A Delsarte–Yudin test of the matrices of PGL(2, 5) as a ground state of −r on S²⁴

N = 120 classical particles lie on the unit sphere in ℝ²⁵, and r is the chord between two. The energy E sums −r over all 7140 pairs, and E₀ is its minimum. The candidate is the Möbius maps of the projective line over GF(5), as orthogonal 5×5 matrices on the vectors of zero sum, scaled to unit Frobenius norm.

Bounds are rounded outwards (lower ones down, upper ones up). Unlike other decimals, differences from a bound (also as percentages) use its printed value.

If g⁻¹g′ fixes j points, the inner product of g and g′ is (j − 1)/5. Besides the identity, the group has 50 elements with j = 0, 24 elements with j = 1, 45 elements with j = 2.

With t = x·y = 1 − r²/2, a pair has f(t) = −(2 − 2t)^(1/2). The zonal polynomials of S²⁴ are P₁ = t, P₂ = (25t² − 1)/24, P₃ = (9t³ − t)/8, P₄ = (261t⁴ − 54t² + 1)/208, P₅ = (899t⁵ − 290t³ + 15t)/624, … Decimals are calculated from unrounded values, and then rounded.
t | partners n | f | P₂ | P₃ | P₄ | P₅
−1/5 | 50 | −1.5491933 | 0 | 2/125 | −29/8125 | −63/40625
0 | 24 | −1.4142136 | −1/24 | 0 | 1/208 | 0
1/5 | 45 | −1.2649111 | 0 | −2/125 | −29/8125 | 63/40625
So E/N = ½ Σ n f = −84.160895. The candidate's structure factors S_k = 1 + Σ n P_k are S₁ = 0, S₂ = 0, S₃ = 27/25, S₄ = 2523/3250, S₅ = 8062/8125, so it's a 2-design. Any configuration's S_k are sums of squares, and for h = Σ c_k P_k,
2E/N = 120c₀ − h(1) + Σ n (f − h) + Σ_(k≥1) c_k S_k.
A bound needs h ≤ f and c₁, c₂, … ≥ 0.

Interpolating f at its own −1/5, −1/5, 0, 0, 1/5, 1/5 gives Newton coefficients −1.5491933, 0.64549722, 0.14700828, 0.070156111, 0.049541275, 0.040569988, and h = −1.4068882 + 0.71770063 P₁ + 0.18111023 P₂ + 0.090166146 P₃ + 0.045947497 P₄ + 0.028159814 P₅. It proves E₀/N ≥ −84.2414, and misses the candidate by (c₃S₃ + c₄S₄ + c₅S₅)/2 ≈ 0.0805.

In an ideal 3-design, the 119 partners would have Σt = −1, Σt² = 19/5, Σt³ = −1. Gauss quadrature puts them at the roots of 235t² + 60t − 7, that is at −0.3423, 0.087, with weights 26.45, 92.55. Let h touch f nearby. The divided differences of f at −1/3, −1/3, 1/7, 1/7 are
order 0: −1.6329932, −1.6329932, −1.3093073, −1.3093073
order 1: 0.61237244, 0.67974022, 0.76376262
order 2: 0.14147235, 0.17644703
order 3: 0.073446811
Newton's products expand as
t + 1/3 = 1/3 + P₁
(t + 1/3)² = 34/225 + (2/3) P₁ + (24/25) P₂
(t + 1/3)²(t − 1/7) = 8/1575 + (8/63) P₁ + (88/175) P₂ + (8/9) P₃
So h = −1.4071179 + 0.71601392 P₁ + 0.17274671 P₂ + 0.065286054 P₃. The slack f − h = (t + 1/3)²(t − 1/7)² f⁽⁴⁾(ξ)/24 is nonnegative, like every derivative of f. Hence E₀/N ≥ (120c₀ − h(1))/2 ≈ (120 × (−1.4071179) − (−0.4530712))/2, and
−84.2006 ≤ E₀/N ≤ −84.1608.

These bounds differ by 0.0398, which is 8.8% of the 0.452 saved over random positions. Of the slack, 5.2% comes from t = −1/5, 3.1% from t = 0, 2.8% from t = 1/5 and 88.9% from S₃. The candidate is not a ground state: numerical descent reaches a verified E/N ≤ −84.1963, which is below the candidate's E/N by 0.0354, or 89% of the gap. So −84.2006 ≤ E₀/N ≤ −84.1963.

Lower degrees give −84.50 (degree 1, contacts at −0.008) and −84.27 (degree 2, contacts at −1, 0.024).